A sum of squares for a Heisenberg magnet on a graph of six sites and seven bonds

Site i has spin sᵢ and spin vector Sᵢ (ħ = 1). Enclose the lowest eigenvalue E₀ of
  (a) H = 4S₁·S₂ + 3S₂·S₃ + S₃·S₄ + S₃·S₅ + S₃·S₆ + 3S₄·S₆ + 3S₅·S₆, with all spins 1/2
  (b) H = 5S₁·S₂ + 5S₂·S₃ + 2S₃·S₄ + 2S₃·S₅ + 5S₃·S₆ + 3S₄·S₆ + 3S₅·S₆, with all spins 1/2

Bounds are rounded outwards (lower ones down, upper ones up). Percentages come from the rounded numbers as printed.

(a) The aim is to write the energy as a constant plus squares A†A, whose means cannot be negative. Write [i j] for 4Sᵢ·Sⱼ. For spins ½, [i j]² = 3 − 2[i j] and [i j][j k] + [j k][i j] = 2[i k]. H is unchanged by the site permutation (4 5). Average the ground state over the group that this generates, and write ≃ between operators that then have equal means. Let K = 4H ≃ 4[1 2] + 3[2 3] + 2[3 4] + [3 6] + 6[4 6], and take
  A₁ = 11 + 3[1 2] + 2[2 3]
    A₁² = 160 + 48[1 2] + 36[2 3] + 12[1 3]
  A₂ = 5 + 3[3 6] + 2[4 6] + 2[5 6]
    A₂² = 76 + 12[3 6] + 12[4 6] + 12[5 6] + 12[3 4] + 12[3 5] + 8[4 5] ≃ 76 + 12[3 6] + 24[4 6] + 24[3 4] + 8[4 5]
  A₃ = 4 + [4 6] + [5 6]
    A₃² = 22 + 6[4 6] + 6[5 6] + 2[4 5] ≃ 22 + 12[4 6] + 2[4 5]
Let W = A₁² + A₂² + 4A₃², and compare it with the energy term by term:
operator | coefficient in W | in 12K
[1 2] | 48 | 48
[2 3] | 36 | 36
[3 4] | 24 | 24
[3 6] | 12 | 12
[4 6] | 24 + 4·12 = 72 | 72
[1 3] | 12 | 0
[4 5] | 8 + 4·2 = 16 | 0
1 | 160 + 76 + 4·22 = 324 | 0
So 12K ≃ W − 324 − 12[1 3] − 16[4 5]. As ⟨W⟩ ≥ 0 and each bracket is −3 or 1, 4E₀ ≥ (−324 − 12 − 16)/12 = −88/3 ≥ −29.3334.

For an upper bound, take 2a + 2b − c − d, where a = (1,2)(3,4)(5,6), b = (1,2)(3,5)(4,6), c = (1,4)(2,3)(5,6), d = (1,5)(2,3)(4,6) are products of singlets (↑↓ − ↓↑)/√2. Between two of them, Sᵢ·Sⱼ is −3/4 or 3/4 times the overlap if their bonds link i to j in an odd or even number of steps, and otherwise 0. So
  ⟨a|H|a⟩ = (3/4)(−4 − 1 − 3) = −6
  ⟨a|b⟩ = 1/2, ⟨a|H|b⟩ = (3/8)(−4 − 1 − 1 + 1 − 3 − 3) = −33/8
  ⟨a|c⟩ = −1/2, ⟨a|H|c⟩ = (−3/8)(−4 − 3 − 1 − 3) = 33/8
  ⟨a|d⟩ = −1/4, ⟨a|H|d⟩ = (−3/16)(−4 − 3 − 1 − 1 + 1 − 3 − 3) = 21/8
  ⟨b|H|b⟩ = (3/4)(−4 − 1 − 3) = −6
  ⟨b|c⟩ = −1/4, ⟨b|H|c⟩ = (−3/16)(−4 − 3 − 1 − 1 + 1 − 3 − 3) = 21/8
  ⟨b|d⟩ = −1/2, ⟨b|H|d⟩ = (−3/8)(−4 − 3 − 1 − 3) = 33/8
  ⟨c|H|c⟩ = (3/4)(−3 − 3) = −9/2
  ⟨c|d⟩ = 1/2, ⟨c|H|d⟩ = (3/8)(−3 − 3 − 3) = −27/8
  ⟨d|H|d⟩ = (3/4)(−3 − 3) = −9/2
and ⟨H⟩ = [4·(−6) + 8·(−33/8) − 4·(33/8) − 4·(21/8) + 4·(−6) − 4·(21/8) − 4·(33/8) − 9/2 + 2·(−27/8) − 9/2]/[4 + 8·(1/2) − 4·(−1/2) − 4·(−1/4) + 4 − 4·(−1/4) − 4·(−1/2) + 1 + 2·(1/2) + 1] = −201/28 ≤ −7.1785.

Hence −7.3334 ≤ E₀ ≤ −7.1785, a gap of 2.2% of the trial energy's depth below the spectrum's mean (at 0). Numerically (uncertified) E₀ ≈ −7.1794, so the lower bound has over 99% of the slack.

(b) Average as before. Let K = 4H ≃ 5[1 2] + 5[2 3] + 4[3 4] + 5[3 6] + 6[4 6], and take
  A₁ = 9 + [1 6] + 3[3 4] − [3 5] + 3[3 6] + 3[4 6] + [5 6]
    A₁² = 171 + 16[1 6] + 54[3 4] − 14[3 5] + 52[3 6] + 54[4 6] + 10[5 6] + 6[1 6][3 4] − 2[1 6][3 5] + 6[1 3] + 6[1 4] + 2[1 5] + 6[3 4][5 6] − 6[3 5][4 6] ≃ 171 + 16[1 6] + 40[3 4] + 52[3 6] + 64[4 6] + 4[1 6][3 4] + 6[1 3] + 8[1 4]
  A₂ = 3 + [1 2] + [1 3] + [2 3]
    A₂² = 18 + 6[1 2] + 6[1 3] + 6[2 3]
  A₃ = 3 − 2[1 3] − [1 6] + [3 4] + [3 5] + 2[3 6]
    A₃² = 42 − 24[1 3] − 16[1 6] + 4[3 4] + 4[3 5] + 8[3 6] − 4[1 4] − 4[1 5] − 2[1 6][3 4] − 2[1 6][3 5] + 2[4 5] + 4[4 6] + 4[5 6] ≃ 42 − 24[1 3] − 16[1 6] + 8[3 4] + 8[3 6] − 8[1 4] − 4[1 6][3 4] + 2[4 5] + 8[4 6]
Let W = A₁² + 10A₂² + A₃²:
operator | in W | in 12K
[1 2] | 10·6 = 60 | 60
[2 3] | 10·6 = 60 | 60
[3 4] | 40 + 8 = 48 | 48
[3 6] | 52 + 8 = 60 | 60
[4 6] | 64 + 8 = 72 | 72
[1 6] | 16 − 16 = 0 | 0
[1 6][3 4] | 4 − 4 = 0 | 0
[1 3] | 6 + 10·6 − 24 = 42 | 0
[1 4] | 8 − 8 = 0 | 0
[4 5] | 2 | 0
1 | 171 + 10·18 + 42 = 393 | 0
So 12K ≃ W − 393 − 42[1 3] − 2[4 5]. Thus 4E₀ ≥ (−393 − 42 − 2)/12 = −437/12 ≥ −36.4167.

For an upper bound, take 3a − 2b, where a = (1,2)(3,4)(5,6), b = (1,4)(2,3)(5,6). So
  ⟨a|H|a⟩ = (3/4)(−5 − 2 − 3) = −15/2
  ⟨a|b⟩ = −1/2, ⟨a|H|b⟩ = (−3/8)(−5 − 5 − 2 − 3) = 45/8
  ⟨b|H|b⟩ = (3/4)(−5 − 3) = −6
and ⟨H⟩ = [9·(−15/2) − 12·(45/8) + 4·(−6)]/[9 − 12·(−1/2) + 4] = −159/19 ≤ −8.3684.

Hence −9.1042 ≤ E₀ ≤ −8.3684, a gap of 8.8% of the trial energy's depth below the spectrum's mean (at 0). Numerically E₀ ≈ −8.5774, so the lower bound has 72% of the slack.